Effective mass along ∇z from the ground state's density, in a base-centred orthorhombic lattice with space group Ccc2

In the infinite continuum, H = −∇² + (∇²√ρ)/√ρ has ground state √ρ, where

ρ = 1 + 0.2 C₁ − 0.8 C₂ + 0.15 C₃
C₁ = cos x cos y
C₂ = sin x sin y cos z
C₃ = sin 2z

The coordinates are the phases of the reciprocal basis vectors, in which ∇² = ∂x² + 0.75∂y² + 1.25∂z². For small k along ∇z the lowest band is φ|k|². Bound φ = m/m*, which is also a mean-field condensate's superfluid fraction at this density.

Bounds are rounded outwards (lower ones down, upper ones up). Percentages come from the printed numbers.

For periodic u, the state √ρ exp(iκ(z + u)) has energy κ²J, where J = ⟨ρ|∇(z + u)|²⟩ is a mean over the cell. The best u is exact to order κ², so φ = min J/1.25. Subdividing the cell proves 0.15 ≤ ρ ≤ 1.85, so φ ≥ 0.15. By Cauchy–Schwarz, any conserved current also gives a lower bound. A uniform one gives φ ≥ 1/⟨1/ρ⟩ ≥ 0.86, and straight streamlines (Leggett) the mean of each line's harmonic mean, φ ≥ 0.89. At fixed z, ρ averages to 1 + 0.15 sin 2z, so the best u(z) gives the harmonic mean of that, φ ≤ 0.989.

Any u has a residual r = ∇·ρ∇(z + u), and correcting it would lower J by exactly ⟨r (−∇·ρ∇)⁻¹ r⟩. Replacing ρ there by its extremes puts the minimum between J − R/0.15 and J − R/1.85, where R = ⟨r (−∇²)⁻¹ r⟩. These eleven waves are needed, with −∇²f = tf:

wave | t | mean square
f₁ = sin x sin y sin z | 3 | 1/8
f₂ = cos 2z | 5 | 1/2
f₃ = sin x sin y cos z | 3 | 1/8
f₄ = sin 2z | 5 | 1/2
f₅ = cos x cos y cos 2z | 6.75 | 1/8
f₆ = cos 2y sin 2z | 8 | 1/4
f₇ = sin 2x sin 2y sin z | 8.25 | 1/8
f₈ = cos 2x sin 2z | 9 | 1/4
f₉ = cos 2x cos 2y sin 2z | 12 | 1/8
f₁₀ = sin x sin y cos 3z | 13 | 1/8
f₁₁ = sin 4z | 20 | 1/2

∇z·∇C₁ = 0, ∇z·∇C₂ = −1.25 f₁ and ∇z·∇C₃ = 2.5 f₂. So u = 0 has r = f₁ + 0.375 f₂ and R = 1²×(1/8)/3 + 0.375²×(1/2)/5 ≈ 0.05573, giving 0.702 ≤ φ ≤ 0.976, which gains nothing from below. Next vary u in f₁ and f₂.

−∇·(C₁∇f₁) = (19/16) f₇
−∇·(C₂∇f₁) = (5/16) f₄ − (1/2) f₆ − (9/16) f₈ + (3/4) f₉
−∇·(C₃∇f₁) = (1/4) f₃ − (11/4) f₁₀
−∇·(C₁∇f₂) = 5 f₅
−∇·(C₂∇f₂) = (5/4) f₃ + (15/4) f₁₀
−∇·(C₃∇f₂) = 5 f₁₁

With coefficients c₁ and c₂, J = 1.25 − 0.25 c₁ − 0.375 c₂ + 0.375 c₁² + 2.5 c₂². Near its minimum, u = 0.33 f₁ + 0.07 f₂ has J ≈ 1.1943 and
r = 0.01 f₁ + 0.025 f₂ + 0.057625 f₃ + 0.0825 f₄ − 0.07 f₅ − 0.132 f₆ − 0.078375 f₇ − 0.1485 f₈ + 0.198 f₉ + 0.346125 f₁₀ − 0.0525 f₁₁.
Then R ≈ 0.00386 (its largest parts being 30% from f₁₀, 18% from f₄ and 16% from f₈), so 0.934 ≤ φ ≤ 0.954. The best u has the symmetry of ∇z·∇ρ, and all such waves up to a cutoff give:

symmetrized waves in u | J/1.25 ≤ | φ ≥ | φ ≤ | width/(1 − φ) | time
7 with t ≤ 5 | 0.955 | 0.937 | 0.954 | 35% | 0.8 ms
19 with t ≤ 9 | 0.954 | 0.942 | 0.953 | 23% | 0.7 ms
45 with t ≤ 19 | 0.9518 | 0.9496 | 0.9516 | 4.1% | 1 ms
102 with t ≤ 32 | 0.95137 | 0.95092 | 0.95134 | 0.86% | 10 ms
226 with t ≤ 54.75 | 0.951274 | 0.951234 | 0.951271 | 0.076% | 9 ms
488 with t ≤ 92.75 | 0.9512641 | 0.9512600 | 0.9512637 | 0.0076% | 22 ms

So 1.0512332 ≤ m*/m ≤ 1.0512374. Second order in ρ − 1 gives 1 − 0.05573/1.25, which is provably too high, by about 8.5% of 1 − φ. Along ∇x, φ lies in [0.9653, 0.9654], so that direction is lighter. Along ∇y, φ lies in [0.9741, 0.9742], so that direction is lighter.

Changing the modulation gives:

ρ | second order | certified φ
1 + 0.1 C₁ − 0.4 C₂ + 0.075 C₃ | 0.9889 | [0.9886, 0.9887]
1 − 0.8 C₂ + 0.15 C₃ | 0.9554 | [0.9514, 0.9515]
1 + 0.2 C₁ + 0.15 C₃ | 0.9888 | [0.9885, 0.9886]
1 + 0.2 C₁ − 0.8 C₂ | 0.9667 | [0.9643, 0.9644]